A donor in a parabolic dot and a tilted magnetic field

The dot has frequency 1 along an axis at sin²θ = 0.36 to z, and 0.5 across it, and B = 2 lies along z. In effective atomic units and without spin, H = ½(p + A)² + 0.26x² + 0.125y² + 0.365z² + 0.36xz − 1/r, with A = (−y, x, 0). Enclose E, the lowest level with even parity under inversion, in the 3D continuum.

Bounds, including intermediate ones, are rounded outwards (lower ones down, upper ones up), and each ε up to which W ≥ 0 is proved is rounded down. Gaps and percentages come from the printed numbers.

Expanded, H = H₀ − 1/r with H₀ = ½p² + 0.76x² + 0.625y² + 0.365z² + 0.36xz + L_z. Its normal modes have Ω⁶ − 5.5Ω⁴ + 3.4825Ω² − 0.0625 = 0, or Ω = 0.1360, 0.8417 and 2.185. So its spectrum in the sector starts at E₀ ≈ 1.581.

By the diamagnetic inequality, 0.3(p + A)² − 1/r ≥ −0.5/0.6. The rest of H is at least 0.810, so E ≥ −0.024. Giving 0.095p² to the attraction puts its level n = 1 at −0.5/0.19. Then H₀ − 0.095p² has Ω⁶ − 4.835Ω⁴ + 2.427Ω² − 6.460e-4 = 0, or Ω = 0.01632, 0.7541 and 2.065, so it's at least 1.417. Together, E ≥ −1.215. From above, the trial function e^(−λr) with nℓ, m = 1s, 0 has ⟨H⟩ = 0.5λ² − λ + 1.75/λ², and λ = 1.7 gives E ≤ 0.351.

To prove E ≥ ε, show that H − ε has no negative eigenvalue. For a share t of the kinetic energy, write H − ε = [t(p² + λ²)/2 − 1/r] + W. The bracket is diagonal in the Sturmians, which are Coulomb functions with the common exponent λ and ⟨1/r⟩ = 1. Its entries are tλn − 1, with n = radial nodes + ℓ + 1, so only the first few are negative. If W ≥ 0, then W ≥ WP(PWP)⁻¹PW for any projector P (Aronszajn), and with P on a few Sturmians that leaves a finite matrix. For one function φ, with w = ⟨s, Wφ⟩ on each Sturmian s, the determinant changes sign, so that one negative eigenvalue is lifted, if ⟨φ, Wφ⟩ + Σw²/(tλn − 1) < 0. Sturmians left out of a table have w = 0.

Take t = 0.176, λ = 4 and ε = 0.02. Then H₀ − 0.088p² has Ω⁶ − 4.884Ω⁴ + 2.49558Ω² − 0.00191629 = 0, or Ω = 0.027731, 0.76086 and 2.0747, so it's at least 1.4316. That is at least ε + tλ²/2 = 1.428, so W ≥ 0. For the single Sturmian φ with nℓ, m = 1s, 0, which L_z annihilates,
  Wφ = [3.296/r − 8.02 + 0.76x² + 0.625y² + 0.365z² + 0.36xz]φ.
The table has each operator's element between s and φ at λ = 1. By scaling, w is their sum with the weights −8.02/4 = −2.005, 0.76/4³ = 0.011875, 0.625/4³ ≈ 0.0097656, 0.365/4³ ≈ 0.0057031 and 0.36/4³ = 0.005625, plus 3.296 for s = φ.
s (nℓ, m) | overlap | x² | y² | z² | xz | w | tλn − 1 | w²/(tλn − 1)
1s, 0 | 1 | 1 | 1 | 1 | 0 | 1.3183 | −0.296 | −5.8713
2s, 0 | −√2/2 | −3√2/2 | −3√2/2 | −3√2/2 | 0 | 1.3597 | 0.408 | 4.5313
3s, 0 | 0 | √3 | √3 | √3 | 0 | 0.047361 | 1.112 | 0.00202
3d, 2 | 0 | 3/2 | −3/2 | 0 | 0 | 0.0031641 | 1.112 | 9.00e-6
3d, 1 | 0 | 0 | 0 | 0 | −3/2 | −0.0084375 | 1.112 | 6.40e-5
3d, 0 | 0 | −√6/2 | −√6/2 | √6 | 0 | −0.012535 | 1.112 | 1.41e-4
3d, −1 | 0 | 0 | 0 | 0 | 3/2 | 0.0084375 | 1.112 | 6.40e-5
3d, −2 | 0 | 3/2 | −3/2 | 0 | 0 | 0.0031641 | 1.112 | 9.00e-6
4s, 0 | 0 | −1/2 | −1/2 | −1/2 | 0 | −0.013672 | 1.816 | 1.03e-4
4d, 2 | 0 | −√6/4 | √6/4 | 0 | 0 | −0.0012917 | 1.816 | 9.19e-7
4d, 1 | 0 | 0 | 0 | 0 | √6/4 | 0.0034446 | 1.816 | 6.53e-6
4d, 0 | 0 | 1/2 | 1/2 | −1 | 0 | 0.0051172 | 1.816 | 1.44e-5
4d, −1 | 0 | 0 | 0 | 0 | −√6/4 | −0.0034446 | 1.816 | 6.53e-6
4d, −2 | 0 | −√6/4 | √6/4 | 0 | 0 | −0.0012917 | 1.816 | 9.19e-7
The last column and ⟨φ, Wφ⟩ = 1.3183 add up to −0.019 < 0. That lifts the bracket's only negative entry, so E ≥ 0.02.

A mixture φ = Σ c·s does better, at t = 0.15, λ = 4 and ε = 0.11. Then H₀ − 0.075p² has Ω⁶ − 4.975Ω⁴ + 2.626581Ω² − 0.005471875 = 0, or Ω = 0.045733, 0.77330 and 2.0916, so it's at least 1.4553. That covers ε + tλ²/2 = 1.31. With ⟨X⟩ for ⟨s, Xφ⟩ at λ = 4,
  w = ⟨s, Wφ⟩ = 3.4·n·c − 8.11⟨1⟩ + 0.76⟨x²⟩ + 0.625⟨y²⟩ + 0.365⟨z²⟩ + 0.36⟨xz⟩, as L_z annihilates φ.
s (nℓ, m) | c | ⟨1⟩ | ⟨x²⟩ | ⟨y²⟩ | ⟨z²⟩ | ⟨xz⟩ | w | tλn − 1 | w²/(tλn − 1)
1s, 0 | 6 | 1.8536 | 0.16004 | 0.16004 | 0.16004 | 0 | 5.647 | −0.4 | −79.72
2s, 0 | −2 | −2.0607 | −0.41762 | −0.41762 | −0.41762 | 0 | 2.381 | 0.2 | 28.35
3s, 0 | 0 | 0.6124 | 0.4686 | 0.4686 | 0.4686 | 0 | −4.147 | 0.8 | 21.50
3d, 2 | 0 | 0 | 0.3064 | −0.3064 | 0 | 0 | 0.04136 | 0.8 | 0.0021
3d, 1 | 0 | 0 | 0 | 0 | 0 | −0.3064 | −0.1103 | 0.8 | 0.015
3d, 0 | 0 | 0 | −0.2501 | −0.2501 | 0.5003 | 0 | −0.1638 | 0.8 | 0.034
3d, −1 | 0 | 0 | 0 | 0 | 0 | 0.3064 | 0.1103 | 0.8 | 0.015
3d, −2 | 0 | 0 | 0.3064 | −0.3064 | 0 | 0 | 0.04136 | 0.8 | 0.0021
4s, 0 | 0 | 0 | −0.2457 | −0.2457 | −0.2457 | 0 | −0.4300 | 1.4 | 0.13
4d, 2 | 0 | 0 | −0.2198 | 0.2198 | 0 | 0 | −0.02967 | 1.4 | 6.3e-4
4d, 1 | 0 | 0 | 0 | 0 | 0 | 0.2198 | 0.07913 | 1.4 | 0.0045
4d, 0 | 0 | 0 | 0.1795 | 0.1795 | −0.3589 | 0 | 0.1176 | 1.4 | 0.0099
4d, −1 | 0 | 0 | 0 | 0 | 0 | −0.2198 | −0.07913 | 1.4 | 0.0045
4d, −2 | 0 | 0 | −0.2198 | 0.2198 | 0 | 0 | −0.02967 | 1.4 | 6.3e-4
5s, 0 | 0 | 0 | 0.04941 | 0.04941 | 0.04941 | 0 | 0.08647 | 2 | 0.0037
5d, 2 | 0 | 0 | 0.05063 | −0.05063 | 0 | 0 | 0.006835 | 2 | 2.3e-5
5d, 1 | 0 | 0 | 0 | 0 | 0 | −0.05063 | −0.01823 | 2 | 1.7e-4
5d, 0 | 0 | 0 | −0.04134 | −0.04134 | 0.08268 | 0 | −0.02708 | 2 | 3.7e-4
5d, −1 | 0 | 0 | 0 | 0 | 0 | 0.05063 | 0.01823 | 2 | 1.7e-4
5d, −2 | 0 | 0 | 0.05063 | −0.05063 | 0 | 0 | 0.006835 | 2 | 2.3e-5
Here Σ cw = 29.12 and the last column sums to −29.65. Their total is negative, so E ≥ 0.11.

Now P takes all Sturmians with n ≤ N. The upper bound is Rayleigh–Ritz's in the same shells, with its own λ, and both are checked in interval arithmetic.
N | functions | λ | t | lower | upper | gap/binding | seconds, given λ
1 | 1 | 4 | 0.176 | 0.02 | 0.36 | 0.25 | 0.02
2 | 2 | 3.5 | 0.194 | 0.225 | 0.273 | 0.036 | 0.02
3 | 8 | 3.5 | 0.1916 | 0.2419 | 0.2518 | 0.0074 | 0.03
5 | 29 | 3.5 | 0.1913 | 0.24448 | 0.24546 | 7.3e-4 | 0.05
7 | 72 | 4 | 0.1511 | 0.244947 | 0.245030 | 6.2e-5 | 0.1
10 | 190 | 4 | 0.1511 | 0.24501134 | 0.24501230 | 7.2e-7 | 0.5
With E₀ ≈ 1.581180299, the binding energy obeys 1.33616799 ≤ E₀ − E ≤ 1.33616896, and relative gaps use its lower end. The earlier lower bounds fall short of the best upper one by 20% (diamagnetic inequality), 109% (shared kinetic energy), 17% (one-function projection) and 10% (mixture). For a host like GaAs (mass 0.067, permittivity 12.5) the energy unit is 11.7 meV, so this level lies about 15.6 meV below E₀ at 13.5 T.

Perturbation theory from −1/2 adds 1.75 at first order, and −2107/192 (ℓ = 0) and −349/480 (ℓ = 2) at second order. Its total, −10.5, is below the best lower bound by 804% of the binding energy.

Keeping only the lowest angular momenta, at N = 7 and the same λ, with t searched afresh:
max ℓ | its weight in ψ at N = 10 (uncertified) | lower | upper
0 | 0.9946 | 0.2430 | 0.258
2 | 0.0053 | 0.24489 | 0.24521
4 | 4.8e-5 | 0.244946 | 0.245033

At N = 7 and λ = 4, a small t leaves more Sturmians with tλn < 1, and a large t makes W ≥ 0 fail sooner:
t | 1/(tλ) | W ≥ 0 is proved up to ε = | lower
0.02 | 12.5 | 1.405 | none found
0.04 | 6.25 | 1.228 | 0.2429
0.08 | 3.13 | 0.875 | 0.24466
0.1511 | 1.65 | 0.245 | 0.244947
0.17 | 1.47 | 0.077 | 0.077

The best Ritz function's moments (uncertified), with the first trial's in brackets, are ⟨1/r⟩ ≈ 1.58 (1.70), ⟨x²⟩ ≈ 0.281 (0.346), ⟨y²⟩ ≈ 0.302 (0.346), ⟨z²⟩ ≈ 0.348 (0.346), ⟨xz⟩ ≈ −0.0321 (0) and ⟨L_z⟩ ≈ −0.00257 (0).

Other levels, bounded the same way:
sector | level | lower | upper | level − E ≥ | ≤
odd ℓ | 1 | 0.9129 | 0.9130 | 0.6678 | 0.6680

Varying a factor on the confining frequencies:
factor | E₀ | binding at least | at most
0.3 | 1.143 | 1.135 | 1.166
0.7 | 1.378 | 1.2558 | 1.2559
1 | 1.581 | 1.3361 | 1.3362
1.4 | 1.882 | 1.4379 | 1.4381